Weighted cluster bounds for the Hubbard model on the face-centred cubic lattice at n = 1

Spin-½ electrons move on an infinite three-dimensional lattice. The bond vectors, in the lattice basis, are (1,0,0), (0,1,0), (0,0,1), (1,0,−1), (1,−1,0), (0,1,−1). Each site has twelve bonds.

  H = −Σ_bonds t T_ij + Σ_sites U d_i,

with T_ij = Σ_σ (c†_iσ c_jσ + h.c.), n_i = n_i↑ + n_i↓ and d_i = n_i↑ n_i↓. Here t = 1 and U = 4. There is n = 1 electron per site, and e is the ground-state energy per site. How well do clusters of 2 to 8 sites, and stars, bound e from below?

Bounds are rounded outwards (lower ones down, upper ones up), and levels are rounded down unless marked “about”. Unless stated otherwise, gaps and percentages come from the printed numbers.

Single bonds. Sharing each site's terms equally among its bonds writes H as a sum of two-site operators h.
  6 per cell: h = −T_12 + (1/3)(d_1 + d_2). Its covalent and even ionic singlets form [[0, −2], [−2, 1/3]]. With N = 0 to 4 electrons the lowest levels are 0, −1, 1/6 − (1/6)√145 ≥ −1.8403, −2/3 and 2/3.
A bond holds N = 2 on average, and that level lies on the levels' lower convex hull, so e ≥ 6 × [−1.8403] = −11.0418.

Stars. Give each site its own terms, with μ = 2, and half of each of its bonds. Its neighbours then enter through a single orbital 2, with hopping ½√(Σt²).
  Σt² = 12 × 1², so h = −√3 T_12 + 4 d_1 − 2 n_1, with lowest levels 0, −3, −1 − √13 ≥ −4.6056, −3 and 0 for N = 0 to 4.
So e ≥ −4.6056 + 2 = −2.6056.

Upper bounds come from trial states. Uncorrelated sites, filled at random so as to minimize just the on-site terms, have energy 0. A Hartree–Fock state with no appreciable local spins and about equal densities on all sites gives e ≤ −1.6132. Separate rods holding 13/24 of the bonds, in matrix-product states of bond dimension 50, give e ≤ −1.0240. A gap is the distance from a lower bound to −1.6132, relative to the energy 1.6132 gained over the uncorrelated sites.

Anderson's clusters. Averaging a ground state over the lattice's symmetries keeps its energy and gives equivalent terms equal means. So if a cluster operator h has the same total coefficient, for each type of term, as one cell of H − μ Σ n_i, then e − μ = ⟨h⟩, which is at least the lowest level λ of h over all sectors of particle number and Sᶻ. Each bound has its own best μ, and a cluster's means refer to a mixture of the lowest states of h with the right density. The table gives the lower bound on e when each total is shared equally, and when the shares are optimized. Sites are named by position, so 100 is the site at (1,0,0).
row | sites | shape | bonds | largest sector | equal weights | optimized | gap | seconds
(a) | 000 001 010 | triangle | 3 | 9 | −5.1627 | −5.1627 | 220% | <0.1
(b) | 000 001 010 100 | complete graph | 6 | 36 | −3.3409 | −3.3409 | 107% | <0.1
(c) | 010 011 100 101 110 | four triangles | 8 | 100 | −3.9148 | −3.5974 | 123% | 0.2
(d) | 001 002 010 011 101 | five triangles | 8 | 100 | −3.8900 | −3.2877 | 104% | 0.3
(e) | 001 010 011 100 101 110 | eight triangles | 12 | 400 | −3.1816 | −3.1816 | 97% | 0.3
(f) | 011 012 021 101 110 111 | eight triangles | 11 | 400 | −3.3757 | −3.1848 | 97% | 0.8
(g) | 001 002 010 011 100 101 110 | eleven triangles | 15 | 1225 | −3.3922 | −3.1631 | 96% | 2
(h) | 011 012 020 021 101 110 111 | ten triangles | 14 | 1225 | −3.5891 | −3.1752 | 97% | 3
(i) | 002 003 011 012 101 102 110 111 | 14 triangles | 18 | 4900 | −3.2915 | −3.0313 | 88% | 5
(j) | 010 011 012 020 021 101 110 111 | 13 triangles | 17 | 4900 | −3.4512 | −3.1217 | 94% | 10
With equal weights (c), (d), (f), (g), (h), (i) and (j) each lose to some smaller cluster. Optimized, (g) with 7 sites beats every equal-weight row. No row reaches the star bound.

Number the sites as listed, from 1. Row (c) has bonds 12 13 15 24 25 34 35 45. Its optimized weights, at μ = 3.15, round to
  h = −3.21(T_12 + T_13 + T_24 + T_34)/4 − 2.79(T_15 + T_25 + T_35 + T_45)/4 + 2.48(d_1 + d_2 + d_3 + d_4)/4 + 1.52 d_5 − 1.57(n_1 + n_2 + n_3 + n_4)/4 − 1.58 n_5.
With 0, 1, 2, … electrons the lowest levels are about 0.00, −3.20, −6.14, −6.44, −6.747, −6.748, −6.745, −6.61, −5.83, −4.13, −2.30. The proved minimum gives e ≥ −6.7481 + 3.15 = −3.5981. A separate certificate, not shown, has less rounded coefficients, and its own minimum over all particle numbers gives −3.5974.

Row (d) has bonds 12 13 14 15 24 25 34 45. Its optimized weights, at μ = 5.05, round to
  h = −3.89(T_12 + T_15 + T_24 + T_45)/4 − 0.21(T_13 + T_34)/2 − 0.99 T_14 − 0.91 T_25 + 2.22(d_1 + d_4)/2 + 1.64(d_2 + d_5)/2 + 0.14 d_3 − 2.69(n_1 + n_4)/2 − 2.31(n_2 + n_5)/2 − 0.05 n_3.
The levels are about 0.00, −4.15, −8.08, −8.22, −8.336, −8.339, −8.339, −8.16, −7.58, −6.86, −6.10. The proved minimum gives e ≥ −8.3392 + 5.05 = −3.2892. A separate certificate with less rounded coefficients gives −3.2877.

Row (f) has bonds 12 13 14 15 16 23 26 36 45 46 56. Its optimized weights, at μ = 3.98, round to
  h = −4.7(T_12 + T_13 + T_14 + T_15 + T_26 + T_36 + T_46 + T_56)/8 − 0.88 T_16 − 0.42(T_23 + T_45)/2 + 2.74(d_1 + d_6)/2 + 1.26(d_2 + d_3 + d_4 + d_5)/4 − 2.69(n_1 + n_6)/2 − 1.29(n_2 + n_3 + n_4 + n_5)/4.
The levels are about 0.00, −3.24, −6.18, −6.69, −7.136, −7.152, −7.166, −7.165, −7.01, −6.85, −6.20, −5.12, −3.96. The proved minimum gives e ≥ −7.1663 + 3.98 = −3.1863. A separate certificate with less rounded coefficients gives −3.1848.

Row (i) has bonds 12 13 14 15 16 24 26 34 35 37 38 46 48 56 57 58 68 78. In its certificate, at μ = 3.24, h is the sum over rows of the coefficient times the average of the operators.
operators | equal share | mean at equal shares (uncertified) | optimized coefficient, rounded
T_ij, total −6:
  T_12, T_24, T_26, T_37, T_57, T_78 | 1/3 | 0.96 | −1.5
  T_13, T_15, T_34, T_48, T_56, T_68 | 1/3 | 0.92 | −1.83
  T_14, T_16, T_35, T_38, T_46, T_58 | 1/3 | 0.20 | −2.67
d_i, total 4:
  d_1, d_3, d_4, d_5, d_6, d_8 | 3/4 | 0.26 | 3.75
  d_2, d_7 | 1/4 | 0.09 | 0.25
n_i, total −3.24:
  n_1, n_3, n_4, n_5, n_6, n_8 | 3/4 | 1.10 | −2.86
  n_2, n_7 | 1/4 | 0.70 | −0.38
The levels are about 0.00, −2.08, −4.07, −4.99, −5.87, −6.05, −6.22, −6.272, −6.273, −6.262, −6.22, −6.00, −5.75, −5.01, −4.28, −3.38, −2.48. The proved minimum gives e ≥ −6.2729 + 3.24 = −3.0329. A separate certificate with less rounded coefficients gives −3.0313. Equal weights let ⟨T_12⟩ exceed ⟨T_14⟩ by 0.76, and the optimum brings both to about 0.63.

Reweighting (i) gains 0.2602, or 16% of its gap at equal weights. By the unrounded bounds of separate runs, reweighting only T_ij gives 93% of that gain, only n_i gives 32% and only d_i gives 31%. Reweighting all but T_ij gives 33%, all but n_i gives 94% and all but d_i gives 93%.

The gap 1.4181 of (i) splits among the terms of H by the difference of their uncertified means:
term | coefficient per site | mean in the bound | in the best trial state | part of the gap
T_ij | −6 | 0.635 | 0.436 | 1.194
d_i | 4 | 0.194 | 0.250 | 0.224

Result: −2.6056 ≤ e ≤ −1.6132, a gap of 62%. The lower bound comes from the stars, as worked above.